A particle in a convex heptagon

The vertices are A(2, 0), B(9, 1), C(8, 6), D(5, 8), E(4, 8), F(0, 7) and G(0, 1). Bound the lowest eigenvalue λ of the continuum −∇² with hard walls.

Bounds are rounded outwards (lower ones down, upper ones up), and mean energies are rounded up. Gaps and errors come from the printed bounds.

Each side has a linear function d that vanishes on it, and a point's distance from it is d/|∇d|.

side | function | length | value at (4, 4) | length/distance
AB | d₁ = 7y + 2 − x | 5√2 | 26 | 25/13
BC | d₂ = 46 − 5x − y | √26 | 22 | 13/11
CD | d₃ = 34 − 2x − 3y | √13 | 14 | 13/14
DE | d₄ = 8 − y | 1 | 4 | 1/4
EF | d₅ = x + 28 − 4y | √17 | 16 | 17/16
FG | d₆ = x | 6 | 4 | 3/2
GA | d₇ = x + 2y − 2 | √5 | 10 | 1/2

The area is S = 58, the perimeter P = 29.1348, and the last column adds up to Q = 7.3460. As 11d₁ + 3d₃ + 17d₅ = 600, the inradius is R ≤ 600/(55√2 + 3√13 + 17√17) ≤ 3.781. With j = 2.4048255… the first zero of J₀, the classical inequalities for convex regions give:

name | inequality | bound
Hersch | λ ≥ (π/2R)² | 0.1725
Makai | λ ≥ (πP/4S)² | 0.1556
Faber–Krahn | λ ≥ πj²/S | 0.3132
Pólya–Szegő | λ ≤ j²Q/2S | 0.3663
Pólya | λ ≤ (πP/2S)² | 0.6226

Next, |∇ψ|² = (1/10)(∂xψ − 3∂yψ)² + (1/10)(3∂xψ + ∂yψ)². The longest chords in these directions are (27/11)×(1, −3) (between E and (71/11, 7/11)) and (45/16)×(3, 1) (between G and (135/16, 61/16)). On a chord t×v, the squared derivative along v costs at least π²/t², so λ ≥ π²(121/7290 + 128/10125) ≥ 0.2885.

Barta's bound is the infimum of −∇²φ/φ for a positive φ. With φ = d₁^0.9 d₂ d₄^0.6 d₅^0.4 d₆^0.9 d₇^0.1 that ratio is

4.5/d₁² + 0.24/d₄² + 4.08/d₅² + 0.09/d₆² + 0.45/d₇² + 3.6/(d₁d₂) + 7.56/(d₁d₄) + 20.88/(d₁d₅) + 1.62/(d₁d₆) − 2.34/(d₁d₇) − 1.2/(d₂d₄) + 0.8/(d₂d₅) + 9/(d₂d₆) + 1.4/(d₂d₇) − 1.92/(d₄d₅) + 0.24/(d₄d₇) − 0.72/(d₅d₆) + 0.56/(d₅d₇) − 0.18/(d₆d₇).

Exact Bernstein coefficients on 8 triangles show it to be at least 0.24. At (4.3, 4.5), where d = (29.2, 20, 11.9, 3.5, 14.3, 4.3, 11.3), it is 0.2414. This bound is below Faber–Krahn's.

Crouzeix–Raviart elements prove λ₂ ≥ 0.768, so Temple's bound is mean − variance/(0.768 − mean). The trial states are d₁d₂d₃d₄d₅d₆d₇ times a polynomial. The mean energy and variance below belong to the polynomial that is best for Temple, and Rayleigh's upper bound has its own.

degree | terms | mean | variance | Temple | Rayleigh | gap/Rayleigh | time
0 | 1 | 0.40613 | 0.07243 | 0.2059 | 0.40613 | 49% | 10 ms
1 | 3 | 0.3842 | 0.0613 | 0.2244 | 0.3745 | 40% | 10 ms
2 | 6 | 0.3715 | 0.05152 | 0.2415 | 0.3497 | 31% | 20 ms
4 | 15 | 0.3821 | 0.04626 | 0.2622 | 0.3384 | 23% | 30 ms
6 | 28 | 0.3811 | 0.04046 | 0.2765 | 0.3348 | 17% | 50 ms
8 | 45 | 0.3801 | 0.03635 | 0.2863 | 0.3335 | 14% | 90 ms

Lehmann–Goerisch with 951 quintic finite-element functions gives 0.3322353 ≤ λ ≤ 0.3322357. Measured from the latter, Temple's error at degree 8 is about 36 times Rayleigh's. At E, with 166.0°, ψ grows as r^1.08, but these polynomials as r².